Six strictly correlated electrons in a dome-shaped dot

In the continuous plane, six electrons have a density ρ ∝ (1 − r²/4)³ for r < 2. Pairs at distance d repel with w = 1/√(d² + 0.25). V is the least mean repulsion of any plan, a joint distribution of the 6 positions with density ρ.

Bounds on V are rounded outwards (lower ones down, upper ones up), and percentages come from the printed numbers unless stated otherwise.

A first bound uses only ∫r²ρ = 6·0.8 = 4.8. As Σ_{i<j} d² = 6Σ|r_i|² − |Σr_i|², the mean d² of the 15 pairs is at most (2/5)·4.8 = 1.92, and since w is falling and convex in d², V is at least 15 times w at that d²: V ≥ 10.1.

Upper bounds. The mean number N(r) within r is 1, 2, … at r = 0.422, 0.621, 0.798, 0.980, 1.20. Cut ρ into 2400 thin annuli of equal weight, deal them into 400 equally likely configurations, optimize each one's angles and rotate it at random. Placing electrons at N(r) = t, 1 + t, 2 + t, … for 0 < t < 1 gives V ≤ 11.7228, the zigzag t, 2 − t, 2 + t, 4 − t, 4 + t, … gives 11.6814, and annealing the deal gives 11.6657 (6 s).

Lower bounds. Suppose w ≥ g = u(r) + u(r′) + Σ_{l≤L} K_l(r, r′) cos lθ at all radii and mutual angles θ, where each kernel K_l is positive semidefinite. Summed over all pairs and self-pairs, its term is a sum of squared multipole moments, which average at least those of ρ (zero for l > 0). So V ≥ 5∫ρu + ½∬ρρK₀ − ½Σ∫ρK_l(r, r). A semidefinite program finds g in 18 radial splines, and interval arithmetic checks it everywhere, lowering it slightly where needed. Gaps to the best plan are relative to its repulsion:
L | unknowns | V ≥ | gap | time | g at r = r′ = 0.8
0 | 171 | 9.4643 | 19% | 5 s | 0.597
1 | 342 | 11.2559 | 3.5% | 6 s | 0.800 + 0.261 cos θ
2 | 513 | 11.6109 | 0.47% | 8 s | 0.884 + 0.366 cos θ + 0.078 cos 2θ
3 | 684 | 11.6565 | 0.079% | 9 s | 0.922 + 0.422 cos θ + 0.117 cos 2θ + 0.023 cos 3θ
4 | 855 | 11.6566 | 0.078% | 12 s | 0.922 + 0.422 cos θ + 0.118 cos 2θ + 0.023 cos 3θ
Terms of g under 0.0005 in size are left out.

So 11.6566 ≤ V ≤ 11.6657. What follows is uncertified. In the best plan, multipole fluctuations account for 17% of the unrounded gap (l = 0), 12% (l = 1), 11% (l = 2) and 10% (l = 3). The rest is any other l, w − g on the plan's pairs, and discretization.

The bound's derivative approximates the Kantorovich potential v = δV/δρ; a trap −v would balance the repulsion. The last three columns are averages over the best plan, for an electron at r and for the count within r:
r | N(r) | ρ | v − v(1.5) | outward force | distance to nearest neighbour | count's variance
0.18 | 0.19 | 1.9 | 2.44 | 0.71 | 0.76 | 0.16
0.32 | 0.59 | 1.8 | 2.31 | 1.3 | 0.77 | 0.24
0.45 | 1.13 | 1.6 | 2.11 | 1.7 | 0.77 | 0.13
0.56 | 1.67 | 1.5 | 1.91 | 2.0 | 0.79 | 0.49
0.66 | 2.22 | 1.4 | 1.70 | 2.2 | 0.78 | 0.94
0.75 | 2.73 | 1.2 | 1.50 | 2.3 | 0.79 | 0.43
0.84 | 3.24 | 1.1 | 1.30 | 2.3 | 0.88 | 0.37
0.94 | 3.79 | 0.90 | 1.07 | 2.2 | 0.86 | 0.90
1 | 4.10 | 0.81 | 0.940 | 2.2 | 0.89 | 0.74
1.2 | 4.99 | 0.50 | 0.526 | 1.9 | 1.0 | 0.34
1.3 | 5.33 | 0.37 | 0.338 | 1.8 | 1.1 | 0.23
1.5 | 5.78 | 0.16 | 0 | 1.5 | 1.2 | 0.17

How closely the rounded series for g follow w at r = r′ = 0.8:
θ | w | L = 1 | L = 2 | L = 4
15° | 1.845 | 1.052 | 1.305 | 1.448
30° | 1.540 | 1.026 | 1.240 | 1.346
45° | 1.265 | 0.985 | 1.143 | 1.204
60° | 1.060 | 0.931 | 1.028 | 1.051
75° | 0.913 | 0.868 | 0.911 | 0.913
90° | 0.808 | 0.800 | 0.806 | 0.804
105° | 0.733 | 0.732 | 0.722 | 0.727
120° | 0.679 | 0.670 | 0.662 | 0.675
150° | 0.616 | 0.574 | 0.606 | 0.616
180° | 0.597 | 0.539 | 0.596 | 0.595

Each program's dual is a relaxed pair distribution. In any plan 6 + 2⟨Σ_{i<j} cos lθ⟩ is a mean square, but these distributions need to keep it nonnegative only for l ≤ L:
l | L = 1 | L = 2 | L = 4 | plan
1 | 0.3 | 0.2 | 0.3 | 0.3
2 | −18 | 0.9 | 1.2 | 0.9
3 | 19 | −13 | 0.5 | 0.3
4 | 23 | 25 | 4 | 2.6
5 | −11 | 4 | 13 | 11
6 | 0.7 | 10 | 8 | 14

Some of the plan's configurations, as radii and angles from the outermost, with their repulsion before rounding:
1.2 at 0°, 0.92 at 76°, 0.86 at 218°, 0.75 at 289°, 0.74 at 148°, 0.13 at 22°: repulsion 12.1
1.2 at 0°, 1.0 at 84°, 0.90 at 222°, 0.67 at 291°, 0.66 at 154°, 0.23 at 34°: repulsion 11.9
1.6 at 0°, 1.1 at 137°, 0.96 at 239°, 0.62 at 60°, 0.52 at 315°, 0.29 at 178°: repulsion 11.4
1.4 at 0°, 1.2 at 140°, 0.96 at 245°, 0.63 at 67°, 0.45 at 318°, 0.35 at 179°: repulsion 11.4
1.3 at 0°, 1.3 at 136°, 1.0 at 246°, 0.59 at 67°, 0.43 at 315°, 0.40 at 180°: repulsion 11.5